From D towards DQG, one inequality at a time: SiCl, (11e, 8o)

The bond length is set to 2.09 Å. H is the Coulomb Hamiltonian of 11 electrons in the 8 natural orbitals of a ²B₁ CASSCF/cc-pVDZ solution, with 10 inner orbitals (6 a₁, 2 b₁, 2 b₂) kept full. This finite model is defined by its integrals in double precision, and its lower bounds say nothing about the continuum.

Orbitals (C2v labels; main atomic weights):
1 (a₁): Cl 3sσ
2 (b₁), 3 (b₂): Cl 3pπ
4 (a₁): σ; Cl 3p 73%, Si 3s 15%
5 (a₁): σ on Si; Si 3s 76%, Si 3p 17%
6 (b₁), 7 (b₂): Si 3pπ
8 (a₁): σ*; Si 3p 52%, Cl 3p 19%, non-valence 17%

The determinant Φ with occupations |22222100⟩ and unpaired spins up lies at −748.4197 hartree. E is H's lowest doublet eigenvalue, in millihartree (mEh) from there, and −E will be called the correlation energy. Starting from the D lower bound, how much does each short violated inequality of type Q or G buy?

Energy bounds are rounded outwards (lower ones down, upper ones up). The gaps and percentages that follow come from the printed numbers.

⟨H⟩ is linear in the one- and two-electron density matrices (the moments), so its minimum under conditions that every state obeys is a lower bound, here certified in interval arithmetic. The minimizing moments are called the optimum. With annihilators a, occupations n = a†a and their total N, ⟨B†B⟩ ≥ 0 for any linear combination B of monomials aa (D), a†a† (Q) or a†a (G). With S_z = S = 1/2, the sum rules are ⟨X(N↑ − 6)⟩ = ⟨X(N↓ − 5)⟩ = ⟨XS₊⟩ = 0 for X = 1 or a†a.

Full CI (252 ²B₁ functions) gives a state Ψ with the leading weights |22222100⟩ 0.959, |22220120⟩ 0.024, |22202102⟩ 0.0045, |22112111⟩ 0.0030, |22121111⟩ 0.0017, |21212201⟩ 0.0015 and occupations 1.999, 1.997, 1.992, 1.984, 1.946, 1.003, 0.057, 0.022. Ψ proves E ≤ −33.96 and is numerically exact, so a lower bound's gap to that is its own slack. D gives E ≥ −7763.0, a gap of 22759% of the correlation energy, and DQG gives E ≥ −36.39 (7.2%, in 0.9 s). Each step below finds a few monomials that expose a violation in the last optimum, imposes the condition on all their combinations (a small block of its matrix), and minimizes again. Progress is given as a share of the way from D to DQG. Moments are uncertified, and those of the D optimum include the occupations 5.156, 0.059, 0.056, 1.678, 3.819, 0.059, 0.056, 0.117.

Step 1. The optimum violates G on orbitals 1 [Cl 3sσ] and 5 [σ on Si]. For B = a†₁↑a₅↓, B†B = (1−n₁↑)n₅↓ = n₅↓ − n₁↑n₅↓ has the rounded mean 0.000 in Ψ, but −8.443 in that optimum. Then E ≥ −7251.0, up by 512.0, and 6.6% of the way.

Step 2. The optimum violates G on orbitals 1 [Cl 3sσ] and 4 [σ]. For B = a†₁↓a₄↓, B†B = (1−n₁↓)n₄↓ = n₄↓ − n₁↓n₄↓ has the rounded mean 0.000 in Ψ, but −5.380 in that optimum. Then E ≥ −6936.2, up by 314.8, and 11% of the way.

Step 3. The optimum violates G on orbitals 1 [Cl 3sσ] and 7 [Si 3pπ]. For B = a†₁↑a₇↓, B†B = (1−n₁↑)n₇↓ = n₇↓ − n₁↑n₇↓ has the rounded mean 0.000 in Ψ, but −9.289 in that optimum. Then E ≥ −6839.5, up by 96.7, and 12% of the way.

Step 4. The optimum violates G on orbitals 1 [Cl 3sσ] and 6 [Si 3pπ]. For B = a†₁↑a₆↓, B†B = (1−n₁↑)n₆↓ = n₆↓ − n₁↑n₆↓ has the rounded mean 0.000 in Ψ, but −9.463 in that optimum. Then E ≥ −6343.0, up by 496.5, and 18% of the way.

Step 5. The optimum violates G on orbitals 1 [Cl 3sσ] and 4 [σ]. For B = a†₄↑a₁↑, B†B = n₁↑(1−n₄↑) = n₁↑ − n₁↑n₄↑ has the mean 0.008 in Ψ, but −4.107 in that optimum. Then E ≥ −6178.1, up by 164.9, and 21% of the way.

Step 6. The optimum violates G on orbitals 1 [Cl 3sσ] and 5 [σ on Si]. For B = a†₅↑a₁↓, B†B = n₁↓(1−n₅↑) = n₁↓ − n₁↓n₅↑ has the mean 0.027 in Ψ, but −7.171 in that optimum. Then E ≥ −5971.4, up by 206.7, and 23% of the way.

Step 7. The optimum violates G on orbitals 1 [Cl 3sσ] and 4 [σ]. For B = a†₁↑a₄↓, B†B = (1−n₁↑)n₄↓ = n₄↓ − n₁↑n₄↓ has the rounded mean 0.000 in Ψ, but −3.265 in that optimum. Then E ≥ −5753.2, up by 218.2, and 26% of the way.

Step 8. The optimum violates G on orbitals 4 [σ] and 5 [σ on Si]. For B = a†₄↑a₅↑, B†B = (1−n₄↑)n₅↑ = n₅↑ − n₄↑n₅↑ has the mean 0.008 in Ψ, but −3.294 in that optimum. Then E ≥ −5708.3, up by 44.9, and 27% of the way.

Step 9. The optimum violates G on orbitals 2 [Cl 3pπ] and 5 [σ on Si]. For B = a†₅↓a₂↑, B†B = n₂↑(1−n₅↓) = n₂↑ − n₂↑n₅↓ has the mean 0.027 in Ψ, but −3.128 in that optimum. Then E ≥ −5691.5, up by 16.8, and 27% of the way.

Step 10. The optimum violates G on orbitals 1 [Cl 3sσ] and 5 [σ on Si]. For B = a†₁↓a₅↓, B†B = (1−n₁↓)n₅↓ = n₅↓ − n₁↓n₅↓ has the rounded mean 0.000 in Ψ, but −2.770 in that optimum. Then E ≥ −5633.4, up by 58.1, and 28% of the way.

Some later steps, taken in the same way:
step | type | the block's lowest eigenvalue | E ≥ | of the way | gap over −E
15 | G | −2.1 | −5258.9 | 32% | 15386%
20 | G | −1.8 | −5050.7 | 35% | 14772%
30 | G | −1.0 | −4697.3 | 40% | 13732%
40 | G | −1.2 | −4258.5 | 45% | 12440%

At step 10, withdrawing the block of step 1, 2, 3, 4, 5, 6, 7, 8, 9 or 10 would cost 990.7, 330.8, 730.1, 610.6, 173.2, 136.9, 299.9, 53.6, 5.7 or 58.1 mEh. After step 40, the whole matrices still have an eigenvalue of −1.2 in Q and −6.6 in G.